Ground-state bootstrap of a tetrahedron of quartic oscillators

On the whole of ℝ⁴, with ħ = 1, H = ½(p_x² + p_y² + p_z² + p_w²) + V and
  V = (x² + y² + z² + w²) + 0.25(x⁴ + y⁴ + z⁴ + w⁴) + 0.5(xw + xy + xz + yw + yz + zw).
Bound the ground energy E₀ on both sides.

Bounds, including derived ones, are rounded outwards (lower ones down, upper ones up). Widths, growth factors and percentages come from the printed numbers, and keep two significant digits.

Expanded, V = 0.25x⁴ + 0.25y⁴ + 0.25z⁴ + 0.25w⁴ + x² + 0.5xy + 0.5xz + 0.5xw + y² + 0.5yz + 0.5yw + z² + 0.5zw + w². The ground state is invariant under (x, y, z, w) → (−x, −y, −z, −w), (z, w) → (w, z), (y, z) → (z, y) and (x, y) → (y, x). The partial derivatives of V are
  V_x = x³ + 2x + 0.5y + 0.5z + 0.5w
  V_y = y³ + 0.5x + 2y + 0.5z + 0.5w
  V_z = z³ + 0.5x + 0.5y + 2z + 0.5w
  V_w = w³ + 0.5x + 0.5y + 0.5z + 2w
Stationarity, ⟨[H, O]⟩ = 0, gives
  O = xp_x: ⟨p_x²⟩ = ⟨x⁴⟩ + 2⟨x²⟩ + 0.5⟨xy⟩ + 0.5⟨xz⟩ + 0.5⟨xw⟩
So E₀ = ⟨ε⟩, with ε = 0.75x⁴ + 0.75y⁴ + 0.75z⁴ + 0.75w⁴ + 2x² + xy + xz + xw + 2y² + yz + yw + 2z² + zw + 2w².

Every state has ⟨O†O⟩ ≥ 0, and the ground state also has ⟨O†[H, O]⟩ ≥ 0, as O cannot lower its energy. For O = ∂_x + W, with a polynomial W, these are ⟨P⟩ ≥ 0 and ⟨N⟩ ≥ 0, where
  P = xV_x + W² − W_x, N = ½V_xx − 2WV_x + 0.5|∇W|², and likewise in the other variables.

From below:
  O = ∂_x + 1.5x + 0.15y + 0.15z + 0.15w: P₁ = x⁴ + 4.25x² + 0.95xy + 0.95xz + 0.95xw + 0.0225y² + 0.045yz + 0.045yw + 0.0225z² + 0.045zw + 0.0225w² − 1.5
  O = ∂_y + 0.15x + 1.5y + 0.15z + 0.15w: P₂ = y⁴ + 0.0225x² + 0.95xy + 0.045xz + 0.045xw + 4.25y² + 0.95yz + 0.95yw + 0.0225z² + 0.045zw + 0.0225w² − 1.5
  O = ∂_z + 0.15x + 0.15y + 1.5z + 0.15w: P₃ = z⁴ + 0.0225x² + 0.045xy + 0.95xz + 0.045xw + 0.0225y² + 0.95yz + 0.045yw + 4.25z² + 0.95zw + 0.0225w² − 1.5
  O = ∂_w + 0.15x + 0.15y + 0.15z + 1.5w: P₄ = w⁴ + 0.0225x² + 0.045xy + 0.045xz + 0.95xw + 0.0225y² + 0.045yz + 0.95yw + 0.0225z² + 0.95zw + 4.25w² − 1.5
  ε − 0.5P₁ − 0.5P₂ − 0.5P₃ − 0.5P₄ = 0.25x⁴ + 0.25y⁴ + 0.25z⁴ + 0.25w⁴ − 0.15875x² + 0.005xy + 0.005xz + 0.005xw − 0.15875y² + 0.005yz + 0.005yw − 0.15875z² + 0.005zw − 0.15875w² + 3
This is 2.89 plus a sum of squares, whose exact Gram matrix has size 11.
Hence E₀ ≥ 2.89.

From above:
  O = ∂_x + 1.8x: N₅ = −3.6x⁴ − 5.7x² − 1.8xy − 1.8xz − 1.8xw + 2.62
  O = ∂_y + 1.8y: N₆ = −3.6y⁴ − 1.8xy − 5.7y² − 1.8yz − 1.8yw + 2.62
  O = ∂_z + 1.8z: N₇ = −3.6z⁴ − 1.8xz − 1.8yz − 5.7z² − 1.8zw + 2.62
  O = ∂_w + 1.8w: N₈ = −3.6w⁴ − 1.8xw − 1.8yw − 1.8zw − 5.7w² + 2.62
  −ε − 0.3N₅ − 0.3N₆ − 0.3N₇ − 0.3N₈ = 0.33x⁴ + 0.33y⁴ + 0.33z⁴ + 0.33w⁴ − 0.29x² + 0.08xy + 0.08xz + 0.08xw − 0.29y² + 0.08yz + 0.08yw − 0.29z² + 0.08zw − 0.29w² − 3.144
This is −3.49 plus a sum of squares, whose exact Gram matrix has size 11.
Hence E₀ ≤ 3.49.

Give weight 1 to x, y, z and w and weight 2 to each momentum. Both conditions, for all O up to a total weight, and stationarity, for products of two such O, form a semidefinite program in the moments. Its least and greatest ⟨H⟩ bound E₀, and its duals are checked exactly. The width between the bounds is relative to the zero-point energy, E₀ − min V ≈ 3.10.

constraints | free moments | lower | upper | width | seconds
⟨V⟩ with position moments only | 7 | −0.0001 | none | — | 0.06
weight 2, without ⟨O†[H, O]⟩ ≥ 0 | 7 | 2.89 | none | — | 0.08
weight 2 (19 operators) | 7 | 2.89 | 3.39 | 0.16 | 0.2
weight 3 (55 operators) | 18 | 3.09583 | 3.1055 | 0.0031 | 0.6
weight 4 (140 operators) | 40 | 3.09630107 | 3.096343 | 1.4×10⁻⁵ | 2
weight 5 (316 operators) | 83 | 3.09630205 | 3.09630207 | 6.5×10⁻⁹ | 11

Trial states give E₀ ≤ 3.131 (Hartree product) and E₀ ≤ 3.09630206 (15 oscillator states a variable). The bootstrap's upper bound passes the first at weight 3.

With constraints left out at weight 3, each bound's distance from the opposite end of the best interval, [3.09630205, 3.09630206], grows by the factor in brackets:

restriction | lower | upper
no O above weight 2 mixes variables | 3.09552 (×1.7) | 3.1061 (×1.1)
no O above weight 2 mixes three variables | 3.09583 (×1.0) | 3.1055 (×1.0)
⟨O†O⟩ only without momenta | 1.97 (×2400) | 3.37 (×30)
⟨O†[H, O]⟩ ≥ 0 only to weight 2, stationarity kept | 2.89 (×440) | 3.39 (×32)
⟨O†O⟩ only to weight 2 | 2.89 (×440) | 3.39 (×32)

The same constraints bound other means. The further columns are uncertified.

mean of | certified at weight 3 | a loose optimum at weight 2, without ⟨O†[H, O]⟩ ≥ 0 | Hartree product state
x² | [0.3014, 0.3042] | 0.34 | 0.30
xy | [−0.02170, −0.02085] | −0.028 | 0 within 10⁻⁴
x⁴ | [0.2641, 0.2726] | 0.12 | 0.25
p_x² | [0.8399, 0.8441] | 0.75 | 0.85

O = x + y − z − w − 0.04x³ + 0.01x²y + 0.01x²z + 0.01x²w + 0.01xy² − 0.01xyz − 0.01xyw − 0.01xz² + 0.01xzw − 0.01xw² − 0.04y³ + 0.01y²z + 0.01y²w − 0.01yz² + 0.01yzw − 0.01yw² + 0.04z³ − 0.01z²w − 0.01zw² + 0.04w³ has zero mean, ⟨O[H, O]⟩ ≤ 1.8483 and ⟨O²⟩ ≥ 1.1881, so E₁ − E₀ ≤ 1.556 (diagonalization gives 1.535). A Gaussian with variances 0.29, 0.29, 0.29 and 0.29 gives E₀ ≤ 3.1365, above the best upper bound by 1.3% of the zero-point energy. The harmonic approximation min V + ½Σω, with min V ≈ 0 and ω ≈ 1.22, 1.22, 1.22, 1.87, gives 2.765, which is provably too low.